Delsarte–Yudin and Cohn–Woo three-point bounds for 26 particles on the sphere S³ with the Yukawa repulsion exp(−2.5r)/r

N = 26 classical particles lie on the unit sphere in ℝ⁴, and r is the chord between two. The energy E sums exp(−2.5r)/r over all 325 pairs, and E₀ is its minimum.

Bounds are rounded outwards (lower ones down, upper ones up). The percentages that pairs and triples leave or close come from the printed bounds, and shares of the slack are rounded so that they add up.

Write exp(−2.5r)/r as f(t), with t = x·y = 1 − r²/2. The zonal polynomials of S³ are P₁ = t, P₂ = (4t² − 1)/3, P₃ = 2t³ − t, P₄ = (16t⁴ − 12t² + 1)/5, P₅ = (16t⁵ − 16t³ + 3t)/3, P₆ = (64t⁶ − 80t⁴ + 24t² − 1)/7, … By the addition theorem, each structure factor S_k = 1 + (1/13) Σ_pairs P_k(t) is a sum of squares. For h = Σ c_k P_k,
E = 338 c₀ − 13 h(1) + Σ_pairs (f − h) + 13 Σ_(k≥1) c_k S_k,
so E₀ ≥ 338 c₀ − 13 h(1) if h ≤ f and c₁, c₂, … ≥ 0.

Where should h touch f? The uniform moments are ⟨t^j⟩ = 0, 1/4, 0, 1/8, 0, 5/64, … If S₁ to S_m vanished, a particle's 25 partners would have Σ t^j = 26⟨t^j⟩ − 1 = −1, 11/2, −1, 9/4, −1, 33/32, … up to j = m. Rule m, the Gauss or Radau quadrature for these sums, puts w partners at each root t of a polynomial. As f's derivatives are nonnegative, its Hermite interpolant there is an h ≤ f. Each has c_k ≥ 0, and proves E₀ ≥ 13 Σ w f. The last column is the rule's own 1 + Σ w P_(m+1)(t), which no real configuration can make negative. All entries are calculated from the unrounded t and w.
m | polynomial | t (w) | f(t) | lower bound | S_(m+1)
1 | 25t + 1 | −1/25 (25) | 0.01884 | 6.12 | −7.3
2 | (t + 1)(16t − 3) | −1 (4.79), 3/16 (20.21) | 0.003369, 0.03240 | 8.72 | −7.3
3 | 14t² + 2t − 3 | −0.540 (11.66), 0.397 (13.34) | 0.007086, 0.05847 | 11.21 | −3.0
4 | (t + 1)(18t² − 2t − 3) | −1 (1.53), −0.356 (12.68), 0.468 (10.8) | 0.003369, 0.009885, 0.07344 | 12.002 | −1.9
5 | 12t³ + 6t² − 4t − 1 | −0.789 (4.23), −0.211 (11.32), 1/2 (9.45) | 0.004674, 0.01312, 0.08208 | 12.275 | 1.2
At m = 6, the rule has a root outside (−1, 1). Rule 5 has S₇ = 4.3, S₈ = 0.32, S₉ = −1.2, S₁₀ = 1.4, S₁₁ = 0.96. Imposing S_k ≥ 0 up to k = 20 gives 12.3038.

For an explicit h of degree 5, round the nodes to −0.8, −0.8, −0.2, −0.2, 0.5, 0.5 (doubled where h is tangent). Calculated unrounded and shown to 5 decimals, f's divided differences are
order 0: 0.00459, 0.00459, 0.01342, 0.01342, 0.08208, 0.08208
order 1: 0.00732, 0.01472, 0.02726, 0.09809, 0.2873
order 2: 0.01233, 0.02089, 0.10119, 0.2703
order 3: 0.01426, 0.06177, 0.24159
order 4: 0.03655, 0.13832
order 5: 0.07829
h = 0.00459 + 0.00732(t + 0.8) + 0.01233(t + 0.8)² + 0.01426(t + 0.8)²(t + 0.2) + 0.03655(t + 0.8)²(t + 0.2)² + 0.07829(t + 0.8)²(t + 0.2)²(t − 0.5)
= 0.0201 + 0.04192t + 0.05962t² + 0.1124t³ + 0.15398t⁴ + 0.07829t⁵
= 0.05425 + 0.12258 P₁ + 0.13133 P₂ + 0.09535 P₃ + 0.04812 P₄ + 0.01468 P₅.
Here f − h = (t + 0.8)²(t + 0.2)²(t − 0.5)² f⁽⁶⁾(ξ)/720 ≥ 0, h(1) = 0.46631 and E₀ ≥ 12.27.

Could real particles follow rule 5? Call its shells A, B, C. The polynomials ℓ_a = Σ ℓ_ak P_k that are 1 on shell a and 0 on the others are 0.194 − 0.388 P₁ + 1.008 P₂, 0.3515 − 0.7029 P₁ − 1.8262 P₂, 0.4545 + 1.0909 P₁ + 0.8182 P₂. Sums of their products would be uniform averages, so a pair in shell c, at t, would carry 26 Σ ℓ_ak ℓ_bk P_k(t)/n_k − ℓ_a(1)δ_bc − ℓ_b(1)δ_ac triangles with the other sides a and b, where n_k = 1, 4, 9 counts harmonics. The table uses the unrounded t and ℓ, and takes each triangle on one of its sides.
ab on c | Gram determinant | count
AA on A | −1.847 | 0.035
AB on A | −0.552 | −0.086
AC on A | 0.128 | 3.281
BB on A | 0.218 | 5.458
BC on A | 0.25 | 5.944
CC on A | −0.516 | 0.23
BB on B | 0.847 | 4.25
BC on B | 0.705 | 4.025
CC on B | 0.35 | 3.208
CC on C | 0.5 | 4.512
The count is negative for AB on A. The count is positive, although a negative determinant forbids the triangle, for AA on A and CC on A.

For three distinct particles x, y, z let u = x·y, v = x·z, p = y·z − uv and q = (1 − u²)(1 − v²). The zonal polynomials of the azimuths about x become Q₀ = 1, Q₁ = p, Q₂ = (3p² − q)/2, Q₃ = (5p³ − 3pq)/2, Q₄ = (35p⁴ − 30p²q + 3q²)/8, Q₅ = (63p⁵ − 70p³q + 15pq²)/8, … Averaged over triples, M_k[i, j] = 24⟨u^i v^j Q_k⟩ + ⟨u^(i+j) (1 − u²)^k⟩ is positive semidefinite, by the same addition theorem, and the Gram determinant requires q ≥ p². A semidefinite program adds this up to total degree D, and interval arithmetic verifies its bound.
D | moments | nearest shells t (w) with w > 0.06, uncertified | lower bound | seconds
10 | 66 | −0.82 (3.4), −0.39 (5.2), −0.12 (7.3), 0.51 (9.1) | 12.3042 | 0.2
12 | 101 | …, −0.42 (4.2), −0.17 (7.1), 0.02 (1.3), 0.48 (4), 0.52 (5.1) | 12.3152 | 0.6
14 | 146 | …, −0.62 (1.6), −0.32 (6), −0.09 (5.4), 0.37 (1.1), 0.51 (8.2) | 12.3315 | 5.0
16 | 203 | …, −0.39 (3.1), −0.21 (6.5), 0.03 (2.3), 0.42 (2.2), 0.53 (6.9) | 12.3464 | 15

The best of 1000 numerical descents has, numerically, 2 kinds of site (24 + 2), with t from −1 to 0.565. Its verified energy gives 12.3464 ≤ E₀ ≤ 12.4015. Pairs alone leave 0.79% of the upper bound. Triples close 0.4% of that at D = 10, 11.7% at D = 12, 28.4% at D = 14 and 43.6% at D = 16, leaving 0.44%.

At D = 14 the gain over pairs (uncertified) falls to 85% without M₀, 2% without M₁, 31% without M₂, 55% without M₃, 94% without M₄ and 81% without M₅. It stays above 95% without q ≥ p². These tests don't cover the other constraints. At D = 16, S₁ to S₉ are 0, 0.00058, 0, 0.0061, 0.00039, 1.8, 3.2, 0.46, 0.14 in the relaxed optimum (where 0 means under 10⁻⁴) and 0, 0.0055, 0, 0.038, 0, 1.9, 2.9, 0.71, 0.011 in the trial. On the trial, the certificate's slack comes from penalized triangles (26%), M₁ (15%), M₅ (14%), M₃ (14%), M₂ (11%), M₄ (9%) and smaller terms (11%). No pair's slack can exceed the gap, so interval bounds on it show that a ground state has every r ≥ 0.39.